Thermal correlation of the spin-½ XXZ model on the orthogonal-dimer chain at T = 4

The infinite orthogonal-dimer chain has sites A, B, C and D in each cell (x). The bonds are A–B, A–C, A–D(−1), B–C, B–D, C–D and their translates, where a bare letter means cell 0. Each site has Pauli matrices X, Y, Z, and H is the sum of XᵢXⱼ + YᵢYⱼ + (1/2) ZᵢZⱼ over bonds. Bound ⟨X₁X₂⟩, where spin 1 is on A and spin 2 is on B, in any equilibrium state at temperature T = 4 that has all of H's symmetries.

Bounds are rounded outwards (lower ones down, upper ones up), unless marked "about". Gaps come from the printed numbers.

In equilibrium no local operator a can lower the free energy, which gives the energy–entropy balance ⟨a†[H,a]⟩/T ≥ ⟨a†a⟩ ln(⟨a†a⟩/⟨aa†⟩). The right side is convex, and so at least its tangent (1 + t)⟨a†a⟩ − c⟨aa†⟩ whenever c ≥ eᵗ.

Number the nearby sites 3 = C, 4 = D(−1), 5 = D. Then [H, X₁] = −2iZ₁Y₂ + iY₁Z₂ − 2iZ₁Y₃ + iY₁Z₃ − 2iZ₁Y₄ + iY₁Z₄ and [H, Z₁] = −2iY₁X₂ + 2iX₁Y₂ − 2iY₁X₃ + 2iX₁Y₃ − 2iY₁X₄ + 2iX₁Y₄, and so on. Symmetry, with complex conjugation, reduces the averages needed below to m₁ = ⟨X₁X₂⟩, m₂ = ⟨Z₁Z₂⟩, m₃ = ⟨X₁X₅⟩, m₄ = ⟨Z₁Z₅⟩, m₅ = ⟨X₁X₄⟩, m₆ = ⟨Z₁Z₄⟩, m₇ = ⟨Z₂Z₄⟩, m₈ = ⟨X₂X₄⟩, m₉ = ⟨X₂X₃⟩ and m₁₀ = ⟨Z₂Z₃⟩. Each inequality is scaled to whole numbers.

For a lower bound:
a = X₂ − X₁ − iY₁Z₂ + iZ₁Y₂ has ⟨a†a⟩ = 4 − 8m₁ − 4m₂, ⟨aa†⟩ = 4 + 4m₂ and ⟨a†[H,a]⟩ = 12 − 32m₁ − 14m₂ + 8m₃ + 2m₄ − 8m₅ − 2m₆ + 2m₇ + 8m₈, and with t = 3/2, c = 9/2 gives 22 + 24m₁ + 49m₂ + 4m₃ + m₄ − 4m₅ − m₆ + m₇ + 4m₈ ≥ 0.
a = Z₂ − iX₁Y₂ + iY₁X₂ − Z₁ has ⟨a†a⟩ = 4 − 8m₁ − 4m₂, ⟨aa†⟩ = 4 + 8m₁ − 4m₂ and ⟨a†[H,a]⟩ = 16 − 40m₁ − 18m₂ + 8m₃ + 2m₄ − 8m₅ − 2m₆ + 2m₇ + 8m₈, and with t = 3/2, c = 9/2 gives 24 + 92m₁ − 25m₂ + 4m₃ + m₄ − 4m₅ − m₆ + m₇ + 4m₈ ≥ 0.
The positive operator (1 − X₁X₅)(1 − Y₁Y₅) gives 1 − 2m₃ − m₄ ≥ 0.
The positive operator (1 + Z₂Z₄)(1 + Z₁Z₄) gives 1 + m₂ + m₆ + m₇ ≥ 0.
The positive operator (1 − X₂X₄)(1 − Y₂Y₄) gives 1 − m₇ − 2m₈ ≥ 0.
Added with weights 4, 9, 13, 13, 26, these make 356 + 924m₁ − 16m₂ + 26m₃ − 52m₅ ≥ 0. As no m exceeds 1 in size, m₁ ≥ −75/154, about −0.487.

For an upper bound:
a = X₂ − X₁ + iY₁Z₂ − iZ₁Y₂ has ⟨a†a⟩ = 4 + 4m₂, ⟨aa†⟩ = 4 − 8m₁ − 4m₂ and ⟨a†[H,a]⟩ = −12 − 16m₁ − 18m₂ − 2m₄ − 8m₅ − 2m₆ − 2m₇ − 8m₉ − 4m₁₀, and with t = 1/4, c = 9/7 gives −40 − 200m₁ − 205m₂ − 7m₄ − 28m₅ − 7m₆ − 7m₇ − 28m₉ − 14m₁₀ ≥ 0.
a = Z₂ + iX₁Y₂ − iY₁X₂ − Z₁ has ⟨a†a⟩ = 4 + 8m₁ − 4m₂, ⟨aa†⟩ = 4 − 8m₁ − 4m₂ and ⟨a†[H,a]⟩ = −16 − 56m₁ + 14m₂ − 8m₃ + 2m₄ − 8m₅ − 2m₆ + 2m₇ − 8m₈ − 16m₉, and with t = 1/2, c = 5/3 gives −20 − 236m₁ + 17m₂ − 12m₃ + 3m₄ − 12m₅ − 3m₆ + 3m₇ − 12m₈ − 24m₉ ≥ 0.
The positive operator (1 + X₂X₄)(1 + X₁X₄) gives 1 + m₁ + m₅ + m₈ ≥ 0.
The positive operator (1 + X₂X₃)(1 − X₁X₃) gives 1 − 2m₁ + m₉ ≥ 0.
Added with weights 1, 10, 119, 262, these make 141 − 2965m₁ − 35m₂ − 120m₃ + 23m₄ − 29m₅ − 37m₆ + 23m₇ − m₈ − 6m₉ − 14m₁₀ ≥ 0. As no m exceeds 1 in size, m₁ ≤ 429/2965, about 0.145.

Imposing this for every a on k connected sites, at 12 equally spaced t up to ±1.375, with stationarity and positive density matrices on k + 1 sites, is a semidefinite program. Gaps are relative to the size of a 14-site cluster's uncertified −0.21.
k | shapes of k sites | unknown averages | m₁ ≥ | m₁ ≤ | gap | time
1 | 2 | 6 | −1.000 | 0.504 | 716% | 0.1 s
2 | 3 | 10 | −0.431 | −0.050 | 181% | 0.2 s
3 | 3 | 60 | −0.317 | −0.113 | 97% | 1 s

At k = 3, the range is [−0.687, 0.681] without the balance inequalities, [−0.649, −0.084] with only the negative t, [−0.317, −0.095] with only the positive t, and [−0.328, −0.111] with four t up to ±1.125. Leaving out stationarity changes neither end by as much as 0.001. At other temperatures, with the t spaced to suit, it is [−0.068, −0.053] at T = 16, [−0.146, −0.087] at T = 8, [−0.524, −0.094] at T = 2 and [−0.652, −0.042] at T = 1.